Error bounds on the occupation of π₆ in 4-hydroxybenzaldehyde

4-Hydroxybenzaldehyde, C₇H₆O₂, has the SMILES O=Cc1ccc(O)cc1, whose order numbers its heavy atoms. It is held planar, with these (y, z) in Å: O1 (0.53, 3.41), C2 (−0.37, 2.59), C3 (−0.19, 1.13), C4 (−1.30, 0.27), C5 (−1.14, −1.11), C6 (0.15, −1.65), O7 (0.26, −3.00), C8 (1.27, −0.80), C9 (1.10, 0.57), H on O7 (1.20, −3.25). The other hydrogens lie on the outer bisectors, with C–H = 1.09 Å. Ĥ is the Coulomb Hamiltonian of 8 of its 10 valence π electrons (56 electrons in all are frozen) in 8 orbitals: π₂² π₃² π₄² π₅² of Hartree–Fock (RHF) in 6-31G, and the 4 virtual π combinations closest to the STO-3G space. Its rounded integrals define a finite-basis problem, not the continuum one. Energies are in mEh, with totals counted from E(RHF) = −418.118 Eh. The Fock levels are π₂ −549 (34% on O1), π₃ −484 (23% on O1), π₄ −366 (30% on C8), π₅ −333 (30% on C3), π₆ 146 (23% on C2), π₇ 212 (28% on C9), π₈ 289 (33% on C2) and π₉ 450 (22% on C3). Percentages are uncertified weights of orbitals on atoms and, below, of vectors in excitations i → a of the RHF determinant (only the largest are listed).

ψ is the lowest of 1764 ¹A′ states (in Cs), and A is the occupation of π₆, the number of electrons in that orbital. Operators are projected on these states. Atomic orbitals are the valence STO-3G functions, projected on all valence π orbitals, inactive ones included, and Löwdin-orthogonalized. Enclose ⟨A⟩ in ψ from the means E, a and standard deviations σ, Δ of Ĥ, A in trial states φ: configuration interaction truncated by excitation rank. A sharp floor under the second level may be used. Bounds are rounded outwards. Widths are taken from the printed bounds; other table entries, intermediate steps and diagnostics use unrounded values.

As an exception, ratios quoted in the text come from the printed numbers. Bounds on sin θ are rounded up, and the worst-case cos θ down.

The one-electron matrix of A has the rounded eigenvalues 0 (×7), 1. Filling the unrounded ones from either end with 4 pairs gives A₋ = 0 ≤ A ≤ A₊ = 2. The determinant is an eigenstate of A, with Δ = 0, and its σ² = 269² is 9.0% π₄² → π₇², 8.7% π₂ π₃ → π₆ π₈ and 7.1% π₄ π₅ → π₆ π₇. The second ¹A′ level (37% π₅ → π₇), rounded down, is β = 142. A verified Cholesky factorization of Ĥ − β plus a rank-one term proves that only ψ lies below it (this step needs the whole matrix, and is not timed below).

Write ψ = φ cos θ + χ sin θ, with χ ⊥ φ. Any admixture of levels above β adds to the spread of φ's energy, so (Temple, Eckart) tan θ ≤ σ/(β − E), which for CISD is 102.8/(142 + 84.0): at worst, sin θ = 0.414 and cos θ = 0.9102. If B ⪰ 0 has mean b in φ, Cauchy–Schwarz gives ⟨B⟩ ≥ ⟨ψ|B|φ⟩²/b ≥ (b cos θ − Δ sin θ)²/b for a positive bracket (Weinhold). Here a = 0.074 and Δ = 0.3194. For B = A the bracket is 0.074×0.9102 − 0.3194×0.414 = −0.065, which adds nothing to A₋. For B = 2 − A the bracket is 1.926×0.9102 − 0.3194×0.414 = 1.621, so ⟨A⟩ ≤ 2 − 1.621²/1.926 ≈ 0.64.

The same steps for each trial state, with the milliseconds taken to find it, give:
φ | dimension | ms | E | σ | a | Δ | sin θ ≤ | lower | upper
RHF | 1 | <0.1 | 0.0 | 269 | 0.000 | 0 | 0.885 | A₋ | 1.57
CISD | 153 | 1 | −84.0 | 103 | 0.074 | 0.319 | 0.414 | A₋ | 0.64
CISDT | 569 | 19 | −85.4 | 96.8 | 0.078 | 0.326 | 0.392 | A₋ | 0.60
CISDTQ | 1195 | 170 | −91.5 | 22.9 | 0.094 | 0.359 | 0.0976 | 0.03 | 0.19
CISDTQ5 | 1611 | 450 | −91.6 | 18.6 | 0.095 | 0.359 | 0.0794 | 0.04 | 0.17
CISDTQ56 | 1747 | 520 | −91.8 | 1.86 | 0.095 | 0.361 | 0.00797 | 0.089 | 0.102

The width at CISDTQ56 is 14% of 0.0955, the distance from RHF's 0 to the uncertified true 0.0955.

Diagonalization (uncertified) gives E₀ = −91.77 and ⟨A⟩ = 0.0955, and locates the slack. For some of the trial states, the table compares the bound on sin θ that an exact E₀ would allow with the true value, and then shows what the error χ is made of and how much it changes ⟨A⟩:
φ | E − E₀ | Eckart's √((E − E₀)/(β − E₀)) | true sin θ | χ | cosine of χ and (A − a)φ | linear term, sin 2θ ⟨χ, Aφ⟩ | ⟨A⟩ − a
CISD | 7.8 | 0.19 | 0.085 | 62% quadruples | 0.26 | 0.014 | 0.022
CISDT | 6.4 | 0.17 | 0.073 | 84% quadruples | 0.24 | 0.011 | 0.017
CISDTQ | 0.24 | 0.032 | 0.011 | 53% 6-fold excitations | 0.11 | 0.00082 | 0.00099
CISDTQ5 | 0.14 | 0.025 | 0.0080 | 94% 6-fold excitations | 0.086 | 0.00050 | 0.00060
CISDTQ56 | 0.0010 | 0.0021 | 0.00056 | 67% 8-fold excitations | 0.011 | 4.6×10⁻⁶ | 5.1×10⁻⁶

At CISDT, the bound on sin θ is 5.4 times the truth: it allows for an error only 234 above E₀, while the root-mean-square excitation is 1330. For CISDT, (A − a)φ is 91% doubles and χ mainly quadruples, and taking the two as parallel overstates the linear term 4.2-fold.

With CISDTQ56's sin θ ≤ 0.00797, other observables are bounded too:
observable | range | RHF | a | Δ | lower | upper
dipole moment μ_z, Σqz over all charges q, about the centre of nuclear charge (in D) | [−58, 53] | −2.92 | −2.16 | 7.01 | −2.28 | −2.04
C2–C3 π bond order, ½(u†v + v†u) summed over spin, for their atomic p_x orbitals u and v | [−0.99, 1] | 0.318 | 0.290 | 0.492 | 0.282 | 0.299